Two-electron density-matrix bounds for H₂BNHNHBH₂, (8e, 8o)

The model geometry is planar C2h, with these bond lengths in Å: B1–N1, B2–N2 1.37; N1–N2 1.40; B1–H1, B2–H5 1.17; B1–H2, B2–H6 1.17; N1–H3, N2–H4 1.01. Angles: N2–N1–B1 126°, H3–N1–B1 124°, H1–B1–N1 118°, H2–B1–N1 119°. Dihedrals: B2–N2–N1–B1 180°, N2–N1–B1–H1 180°. H is the Coulomb Hamiltonian of 8 electrons in the 8 natural orbitals of a ¹Ag CASSCF/cc-pVDZ solution, with 11 inner orbitals (6 ag, 5 bu) kept full. This finite model is defined by its integrals in double precision, and its lower bounds say nothing about the continuum.

Orbitals (C2h labels; main atomic weights):
1 (bu): σ(B1–H1, B2–H5); H1/H5 1s 49%, B 2p 35%
2 (ag): σ(B1–H1, B2–H5); H1/H5 1s 50%, B 2p 35%
3 (au): π(N1–N2); N 2p 87%, B 2p 13%
4 (bg): mixed π; N 2p 71%, B 2p 28%
5 (bg): π*(B–N, N–N); B 2p 61%, N 2p 28%, non-valence 11%
6 (au): π*(B–N); B 2p 67%, N 2p 11%, non-valence 22%
7 (bu): σ*(B1–H1, B2–H5); H1/H5 1s 49%, B 2p 24%
8 (ag): σ*(B1–H1, B2–H5); H1/H5 1s 47%, B 2p 26%

The determinant Φ with occupations |22220000⟩ lies at −161.7854 hartree. E is H's lowest singlet eigenvalue, in millihartree (mEh) from there, and −E will be called the correlation energy. How closely does each positivity condition bound E, and what does it forbid?

Energy bounds are rounded outwards (lower ones down, upper ones up). The gaps and percentages that follow come from the printed numbers, and are rounded down where marked ≥.

⟨H⟩ is linear in the one- and two-electron density matrices (the moments), so its minimum under conditions that every state obeys is a lower bound, here certified in interval arithmetic. The minimizing moments are called the optimum. With annihilators a, occupations n = a†a and their total N, ⟨B†B⟩ ≥ 0 for any linear combination B of monomials aa (D), a†a† (Q) or a†a (G). For aaa (T1) or a†aa (T2), the three-electron terms cancel in ⟨B†B + BB†⟩ ≥ 0. The moments are spin-invariant, and obey the sum rules ⟨X(N − 8)⟩ = ⟨XS_z⟩ = 0 for X = 1 or a†a. So the 8 electrons form 10 singlet and 18 triplet pairs, as do the 8 holes. The 316 distinct moments fill blocks of these sizes.
operators | Ag | Bg | Au | Bu
D, Q, spin 0 | 12 | 8 | 8 | 8
D, Q, spin 1 | 4 | 8 | 8 | 8
G, spin 0 | 16 | 16 | 16 | 16
G, spin 1 | 16 | 16 | 16 | 16
T1, spin 1/2 | 42 | 42 | 42 | 42
T1, spin 3/2 | 14 | 14 | 14 | 14
T2, spin 1/2 | 128 | 128 | 128 | 128
T2, spin 3/2 | 56 | 56 | 56 | 56

H couples Φ by V = 136 mEh to a function with occupations |22111100⟩ that lies Δ = 1473 above it, so those two alone reach about Δ/2 − √(V² + Δ²/4) = −12. Full CI (468 ¹Ag functions) gives a state Ψ with the leading weights |22220000⟩ 0.955, |22111100⟩ 0.014, |22202000⟩ 0.0072, |11220011⟩ 0.0071, |22200200⟩ 0.0038, |22022000⟩ 0.0027 and occupations 1.985, 1.985, 1.975, 1.963, 0.035, 0.027, 0.015, 0.015. Ψ proves E ≤ −60.6187 and is numerically exact, so a lower bound's gap to that is its own slack. Among cheaper upper bounds, CISD (45 functions) gives −58.70, CISDT (149 functions) gives −58.74 and CISDTQ (319 functions) gives −60.598.

In the ladder, Pauli caps each spin orbital at one electron. An eigenvalue is the least value of a condition's mean square over B with coefficients of norm 1, and the last column has those below −10⁻⁵ of the next two conditions, at each optimum.
conditions | E ≥ | gap | gap over −E | seconds | eigenvalues
D | −3723 | 3662.3813 | 6042% | 0.07 | Q −3.0, G −12
D+Pauli | −3168 | 3107.3813 | 5126% | 0.08 | Q −1.0, G −6.0
DQ | −596 | 535.3813 | 883% | 0.1 | G −3.0, T1 −0.50
DG | −63.86 | 3.2413 | 5.3% | 0.2 | Q −0.016, T1 −0.017
DQG | −62.85 | 2.2313 | 3.7% | 0.3 | T1 −0.0040, T2 −0.0092
DQG+T1 | −60.7949 | 0.1762 | 0.29% | 0.7 | T2 −0.0042
DQG+T2 | −60.6257 | 0.0070 | 0.012% | 2.6 | –
DQG+T1+T2 | −60.6256 | 0.0069 | 0.011% | 2.8 | –

D alone lets orbital 1 [σ(B1–H1, B2–H5)] hold 3.99 electrons, and Pauli closes 15% of the D gap.

The D+Pauli optimum violates Q, for example on orbitals 1, 2 [σ(B1–H1, B2–H5)]. For B = a†₁↑a†₂↓, B†B = (1−n₁↑)(1−n₂↓) = 1 − n₁↑ − n₂↓ + n₁↑n₂↓ has the mean 0.004 in Ψ, but −0.991 in that optimum. In all, Q closes 83% of the D+Pauli gap. Imposing this inequality alone gives E ≥ −2718, or 17% of the gain from Q. All of Q on these 2 orbitals gives E ≥ −1803, or 53% of that gain.

The DQ optimum violates G, for example on orbitals 1, 2 [σ(B1–H1, B2–H5)], 5 [π*(B–N, N–N)] and 6 [π*(B–N)]. Take B₁ = a†₂↑a₆↓ and B₂ = a†₁↑a₅↓.
rounded mean of | Ψ | DQ
B₁†B₁ = (1−n₂↑)n₆↓ = n₆↓ − n₂↑n₆↓ | 0.000 | −0.166
B₂†B₂ = (1−n₁↑)n₅↓ = n₅↓ − n₁↑n₅↓ | 0.000 | −0.228
B₁†B₂ = a†₆↓a₂↑a†₁↑a₅↓ = −a†₁↑a†₆↓a₅↓a₂↑ | 0.000 | −1.169
The last column's −0.228 for B₂ is already impossible, and the cross term makes it worse. For B = B₁ + B₂, ⟨B†B⟩ = −0.166 − 0.228 − 2×1.169 = −2.732, against 0.000 in Ψ. In all, G closes 99.6% of the DQ gap. Imposing this 2×2 block alone gains next to nothing. All of G on these 4 orbitals gains next to nothing.

The DG optimum violates Q, for example on orbitals 4 [mixed π], 5 [π*(B–N, N–N)] and 6 [π*(B–N)]. Take B₁ = a†₆↑a†₆↓, B₂ = a†₅↑a†₅↓ and B₃ = a†₄↑a†₄↓.
rounded mean of | Ψ | DG
B₁†B₁ = (1−n₆↑)(1−n₆↓) = 1 − n₆↑ − n₆↓ + n₆↑n₆↓ | 0.9791 | 0.9770
B₂†B₂ = (1−n₅↑)(1−n₅↓) = 1 − n₅↑ − n₅↓ + n₅↑n₅↓ | 0.9753 | 0.9755
B₃†B₃ = (1−n₄↑)(1−n₄↓) = 1 − n₄↑ − n₄↓ + n₄↑n₄↓ | 0.0114 | 0.0077
B₁†B₂ = a₆↓a₆↑a†₅↑a†₅↓ = a†₅↑a†₅↓a₆↓a₆↑ | 0.0078 | 0.0085
B₁†B₃ = a₆↓a₆↑a†₄↑a†₄↓ = a†₄↑a†₄↓a₆↓a₆↑ | −0.0618 | −0.0615
B₂†B₃ = a₅↓a₅↑a†₄↑a†₄↓ = a†₄↑a†₄↓a₅↓a₅↑ | −0.0848 | −0.0886
For B = B₁ + B₂ + 10B₃, the last column gives ⟨B†B⟩ = 0.9770 + 0.9755 + 100×0.0077 + 2×0.0085 − 20×0.0615 − 20×0.0886 = −0.2625, against 0.1780 in Ψ. In all, Q closes 31% of the DG gap. Imposing this 3×3 block alone gives E ≥ −63.80, or 5.9% of the gain from Q. All of Q on these 3 orbitals gives E ≥ −63.80, or 5.9% of that gain.

The DQG optimum violates T1, for example on orbitals 3 [π(N1–N2)], 4 [mixed π] and 5 [π*(B–N, N–N)]. For B = a₅↓a₄↑a₃↑ (braces are anticommutators), {B†, B} = n₃↑n₄↑n₅↓ + (1−n₃↑)(1−n₄↑)(1−n₅↓) = 1 − n₃↑ − n₄↑ − n₅↓ + n₃↑n₄↑ + n₃↑n₅↓ + n₄↑n₅↓ has the mean 0.0003 in Ψ, but −0.0014 in that optimum. In all, T1 closes 92% of the DQG gap. Imposing this inequality alone gives E ≥ −62.78, or 3.4% of the gain from T1. All of T1 on these 3 orbitals gives E ≥ −62.73, or 5.8% of that gain.

The DQG optimum violates T2, for example on orbitals 5 [π*(B–N, N–N)] and 7, 8 [σ*(B1–H1, B2–H5)]. Take B₁ = a†₈↓a₇↑a₅↓ and B₂ = a†₇↓a₈↑a₅↓.
rounded mean of | Ψ | DQG
{B₁†, B₁} = n₅↓n₇↑(1−n₈↓) + (1−n₅↓)(1−n₇↑)n₈↓ = n₈↓ + n₅↓n₇↑ − n₅↓n₈↓ − n₇↑n₈↓ | 0.0038 | 0.0064
{B₂†, B₂} = n₅↓(1−n₇↓)n₈↑ + (1−n₅↓)n₇↓(1−n₈↑) | 0.0039 | −0.0005
{B₁†, B₂} = −[n₅↓ + (1−n₅↓)]a†₇↑a†₇↓a₈↓a₈↑ = −a†₇↑a†₇↓a₈↓a₈↑ | −0.0037 | −0.0032
The last column's −0.0005 for B₂ is already impossible, and the cross term makes it worse. For B = B₁ + 2B₂, ⟨B†B + BB†⟩ = 0.0064 − 4×0.0005 − 4×0.0032 = −0.0084, against 0.0046 in Ψ. In all, T2 closes 99.7% of the DQG gap. Imposing this 2×2 block alone gains next to nothing. All of T2 on these 3 orbitals gains next to nothing.

The DQG+T1 optimum violates T2, for example on orbitals 1, 2 [σ(B1–H1, B2–H5)], 3 [π(N1–N2)], 4 [mixed π] and 6 [π*(B–N)]. Take B₁ = a†₆↓a₆↑a₄↑, B₂ = a†₂↓a₃↑a₁↑, B₃ = a†₁↓a₃↑a₂↑ and B₄ = a†₃↓a₄↑a₃↑, with {B₁†, B₂} = {B₁†, B₃} = 0.
rounded mean of | Ψ | DQG+T1
{B₁†, B₁} = n₄↑n₆↑(1−n₆↓) + (1−n₄↑)(1−n₆↑)n₆↓ = n₆↓ + n₄↑n₆↑ − n₄↑n₆↓ − n₆↑n₆↓ | 0.008200 | 0.008326
{B₂†, B₂} = n₁↑(1−n₂↓)n₃↑ + (1−n₁↑)n₂↓(1−n₃↑) | 0.003875 | 0.003209
{B₃†, B₃} = (1−n₁↓)n₂↑n₃↑ + n₁↓(1−n₂↑)(1−n₃↑) | 0.003753 | 0.003187
{B₄†, B₄} = n₃↑(1−n₃↓)n₄↑ + (1−n₃↑)n₃↓(1−n₄↑) | 0.000218 | 0.000212
{B₁†, B₄} = −[n₄↑ + (1−n₄↑)]a†₃↓a†₆↑a₆↓a₃↑ = −a†₃↓a†₆↑a₆↓a₃↑ | 0.001125 | 0.001285
{B₂†, B₃} = −[n₃↑ + (1−n₃↑)]a†₁↑a†₁↓a₂↓a₂↑ = −a†₁↑a†₁↓a₂↓a₂↑ | −0.003703 | −0.002964
{B₂†, B₄} = −[n₃↑ + (1−n₃↑)]a†₁↑a†₃↓a₄↑a₂↓ = −a†₁↑a†₃↓a₄↑a₂↓ | −0.000045 | −0.000094
{B₃†, B₄} = −[n₃↑ + (1−n₃↑)]a†₂↑a†₃↓a₄↑a₁↓ = −a†₂↑a†₃↓a₄↑a₁↓ | −0.000045 | −0.000038
For B = B₁ − 2B₂ − 2B₃ − 6B₄, the last column gives ⟨B†B + BB†⟩ = 0.008326 + 4×0.003209 + 4×0.003187 + 36×0.000212 − 12×0.001285 − 8×0.002964 − 24×0.000094 − 24×0.000038 = −0.000758, against 0.001276 in Ψ. In all, T2 closes 96% of the DQG+T1 gap. Imposing this 4×4 block alone gives E ≥ −60.7939, or 0.6% of the gain from T2. All of T2 on these 5 orbitals gives E ≥ −60.7918, or 1.8% of that gain.

The optima's moments, here and above, are uncertified. In this selection, n with no arrow counts both spins, and S is an orbital's spin.
rounded mean of | Ψ | DQG+T1+T2 | DQG+T1 | DQG | DQ
n₁, n₂ | 1.985 | 1.985 | 1.985 | 1.984 | 1.000
n₃ | 1.975 | 1.975 | 1.975 | 1.975 | 1.000
n₄ | 1.963 | 1.963 | 1.963 | 1.961 | 1.000
n₅ | 0.035 | 0.035 | 0.035 | 0.035 | 1.000
n₆ | 0.027 | 0.027 | 0.028 | 0.029 | 1.000
n₇, n₈ | 0.015 | 0.015 | 0.015 | 0.016 | 1.000
a†₅↑a†₅↓a₄↓a₄↑ | −0.085 | −0.085 | −0.084 | −0.088 | 0.000
a†₆↑a†₆↓a₄↓a₄↑ | −0.062 | −0.062 | −0.063 | −0.066 | 0.000
a†₅↑a†₅↓a₃↓a₃↑ | −0.052 | −0.052 | −0.053 | −0.059 | 0.000
S₅·S₆ | −0.010 | −0.010 | −0.010 | −0.008 | 0.000
S₃·S₄ | −0.010 | −0.010 | −0.010 | −0.010 | 0.000

So −60.6256 ≤ E ≤ −60.6187. CISD provably holds at least 58.70/62.85 ≥ 93.3% of the correlation energy by DQG, and 58.70/60.6256 ≥ 96.8% by DQG+T1+T2.